C–H stretches of 2,3-butadienal with 4 quanta

In 2,3-butadienal (SMILES C=C=CC=O), with the dihedral O–C–C–C near 180°, take 2 C–H bonds that share their C atom, namely those of the CH₂ group, and no other motion. With Δrᵢ a bond's extension and Morse parameters a = 1.92 Å⁻¹, let xᵢ = aᵢΔrᵢ ∈ ℝ, pᵢ = −i∂/∂xᵢ and yᵢ = 1 − exp(−xᵢ). Masses, angles and B3LYP/def2-SVP force constants, rounded, give in cm⁻¹

H = 66.8(p₁² + p₂²) − 4.79p₁p₂ + 37700(y₁² + y₂²) + 350y₁y₂.

With eigenvalues E₀ ≤ E₁ ≤ … counted by multiplicity, enclose the cluster E₁₀ to E₁₄, in which the bonds share 4 quanta. All claims are about this model, not about experiment.

Bounds, including derived ones and the highest Ritz value, are rounded outwards (lower ones down, upper ones up), and the fraction paid for each cross term is rounded up. Percentages come from the printed numbers.

Uncoupled, the Morse levels are 3173.868(v + ½) − 66.8(v + ½)². In products of those states the cluster's diagonal energies are 14501.3 for |40⟩, |04⟩; 14904.0 for |31⟩, |13⟩; 15038.2 for |22⟩. Moving one quantum gives elements such as ⟨40|H|31⟩ = −83.3 and ⟨31|H|22⟩ = −102.4; for harmonic bonds 1 and 2 with a single quantum it would be −2.395·23.76 + 175/23.76 = −49.5, where 23.76 is √(37700/66.8). The eigenvalues of this block are the usual local-mode estimate, and are not bounds.

To count levels, pay for each cross term out of its two squares (2|ab| ≤ a² + b²). That leaves 0.964 of the pᵢ² terms and 0.995 of the yᵢ² terms, so H is at least a sum of Morse oscillators with levels 3108.415(v + ½) − 64.3952(v + ½)². It gives E₁₀ ≥ 14221.9, which is 257 too low. But it has just 15 states with at most 4 quanta, and the lowest of the others, |05⟩, proves E₁₅ ≥ 16686.4.

That is 1553 above the highest Ritz value in those 15 products, 15133.70, so Temple's inequality, with that Ritz vector's variance, gives E₁₄ ≥ 15115.98. For the other levels it would divide by spacings inside the cluster. Lehmann's method needs only the outer gap: if (H − λ)(H − 16686.4) is negative on a j-dimensional space, then E_(15−j) > λ. The table gives the distance between Lehmann's and Ritz's bounds before rounding (but with their floating-point margins), for three levels and for the widest in the cluster, which is also given relative to the cluster's spread of 649.

quanta in the basis | functions | E₀ | E₁₀ | E₁₄ | widest | widest/spread | time
≤ 4 | 15 | 0.00015 | 8.1 | 18 | 18 | 2.8% | 30 ms
≤ 6 | 28 | 2.7×10⁻⁶ | 1.6 | 1.2 | 3.7 | 0.57% | 30 ms
≤ 8 | 45 | 4.6×10⁻⁷ | 0.047 | 0.038 | 0.076 | 0.012% | 40 ms
≤ 10 | 66 | 4.8×10⁻⁷ | 0.0021 | 0.0016 | 0.0024 | 0.00037% | 50 ms

The best enclosures are 3139.99004 ≤ E₀ ≤ 3139.99005 and the following. The last column is the Ritz state's weight on products with all quanta in one bond, uncertified.

level | enclosure | block's eigenvalue | which is | weight
E₁₀ | [14479.3575, 14479.3598] | 14482.07 | too high | 0.95
E₁₁ | [14482.2897, 14482.2920] | 14485.10 | too high | 0.96
E₁₂ | [14820.8058, 14820.8083] | 14824.27 | too high | 0.05
E₁₃ | [14922.4431, 14922.4456] | 14925.81 | too high | 0.04
E₁₄ | [15128.6363, 15128.6379] | 15131.63 | too high | 0.004

The same calculation encloses the lower clusters. The lowest 2 levels of a cluster span [92.883, 92.884] with 1 quantum, [48.403, 48.404] with 2, [15.247, 15.249] with 3 and [2.9299, 2.9345] with 4. So for these C–H bonds the span provably shrinks from 1 to 4 quanta.

Gaps and ratios use the printed bounds unless stated. Intermediate decimals and uncertified values are each rounded from full precision.